Bound states of a waveguide link with two leads

· · ↑ · A · · ·
· · B C D E F ·
← G H I J K L M
· N O · P · Q ·

The lettered columns are 2, 1, 1, 2, 3, 3 and 2 wide, and the rows, from the top, 3, 1, 3 and 2 high. Each arrow continues its row or column to infinity. With hard walls, bound the eigenvalues λₙ of −∇² below the continuum.

Bounds are rounded outwards (lower ones down, upper ones up). Gaps and binding energies come from the printed numbers.

The leads are 1 and 3 wide, so the continuum's edge is π²/9 = 1.096623. Hersch's method gives each shared border its own number p, and adds p∫ψ² over that border to the energy on one side and −p∫ψ² on the other, which changes nothing in total. Each piece then separates into intervals with these Robin coefficients at their ends (∞ at walls), and λ₁ is at least the lowest piece's level. The table gives each interval's two coefficients and its ground state, with rounded constants and coordinates measured within the piece, and adds up the exact levels, each rounded down.

piece | x ends: ground state | y ends: ground state | level ≥
A | (∞, ∞): sin(πx/2) | (−1.38, ∞): sinh(1.38(3−y)) | 2.467 − 1.903 = 0.564
B | (∞, −0.42): sin(1.25x) | (−1.15, 3.05): sinh(1.00(1−y) + 0.34) | 1.551 − 1.009 = 0.542
C | (0.42, −0.46): cosh(0.486x + 1.3) | (−0.72, ∞): sin(0.891(1−y)) | −0.237 + 0.794 = 0.557
D | (0.46, 0.32): cos(0.584x − 0.67) | (−0.47, 1.38): sin(0.447(1−y) + 0.31) | 0.341 + 0.199 = 0.540
E | (−0.32, 0.03): cosh(0.381(3−x) + 0.079) | (−0.76, ∞): sin(0.828(1−y)) | −0.146 + 0.686 = 0.540
F | (−0.03, ∞): sin(0.504(3−x)) | (−0.9, ∞): sin(0.542(1−y)) | 0.253 + 0.294 = 0.547
G | (0.74, −0.34): sinh(0.202x + 0.28) | (0.69, ∞): sin(0.768(3−y)) | −0.041 + 0.589 = 0.548
H | (0.34, −0.2): cos(0.262x − 0.91) | (1.19, 1.15): sin(0.691y + 0.53) | 0.068 + 0.477 = 0.545
I | (0.2, −0.21): cosh(0.228x + 1.4) | (∞, 0.72): sin(0.773y) | −0.053 + 0.598 = 0.545
J | (0.21, 0.16): cos(0.417x − 0.47) | (1.39, 0.47): sin(0.606y + 0.41) | 0.173 + 0.367 = 0.540
K | (−0.16, −0.01): cosh(0.257(3−x) − 0.039) | (∞, 0.76): sin(0.781y) | −0.066 + 0.609 = 0.543
L | (0.01, 0.82): sin(0.386(3−x) + 0.44) | (0.82, 0.9): cos(0.627y − 0.92) | 0.148 + 0.392 = 0.540
M | (−0.82, ∞): sinh(0.739(2−x)) | (∞, ∞): sin(πy/3) | −0.546 + 1.096 = 0.550
N | (∞, 0.26): sin(0.923x) | (∞, −0.69): sinh(0.555y) | 0.851 − 0.308 = 0.543
O | (−0.26, ∞): sin(1.39(1−x)) | (∞, −1.19): sinh(1.17y) | 1.918 − 1.365 = 0.553
P | (∞, ∞): sin(πx/2) | (∞, −1.39): sinh(1.38y) | 2.467 − 1.902 = 0.565
Q | (∞, ∞): sin(πx/3) | (∞, −0.82): sinh(0.739y) | 1.096 − 0.546 = 0.550

The lead at G, with p = −0.74, has π²/9 − 0.74² ≥ 0.549 and the lead at B, with p = −3.05, has π² − 3.05² ≥ 0.567. So λ₁ ≥ 0.540.

Cutting off a lead 1.5 widths down with a Robin wall of coefficient κ leaves a tail that costs at least its threshold minus κ². So λₙ is at least the smaller of that and the cut region's n-th level, which finite elements bound by Lehmann–Goerisch. The same functions, with tails that decay at the rate κ, give upper bounds. Binding is the edge minus the upper bound.

n | widest lead's κ | lower | upper | binding/edge | gap/binding
1 | 0.7098 | 0.592562 | 0.592579 | 46.0% | 0.0034%
2 | 0.6038 | 0.731915 | 0.731933 | 33.3% | 0.0049%
3 | 0.3844 | 0.948753 | 0.948772 | 13.5% | 0.013%

Neumann cuts at the arrows' tails (Robin ones in narrower leads) leave level 4 at or above 1.237, so exactly three levels lie below the edge. The maps give the trial probabilities in percent (uncertified), with the sign of ψ, or ± where both signs matter.

n = 1, with under 1% in the leads:
 ·  ·  · <1  ·  ·  ·
 · <1  1  4  3  1  ·
 3  4  7 26 31 18  1
<1 <1  · <1  ·  1  ·

n = 2, with 1% in the leads:
  ·   ·   ·  <1   ·   ·   ·
  ·  <1  −1  −2  ±1  +2   ·
 −8  −7  −9 −13  ±8 +41  +3
 −1  <1   ·  <1   ·  +3   ·

n = 3, with 12% in the leads:
  ·   ·   ·  <1   ·   ·   ·
  ·  <1  <1  −2  −1  <1   ·
+33 +10  +2  −8 −12 +11  +2
 +5  +1   ·  <1   ·  +1   ·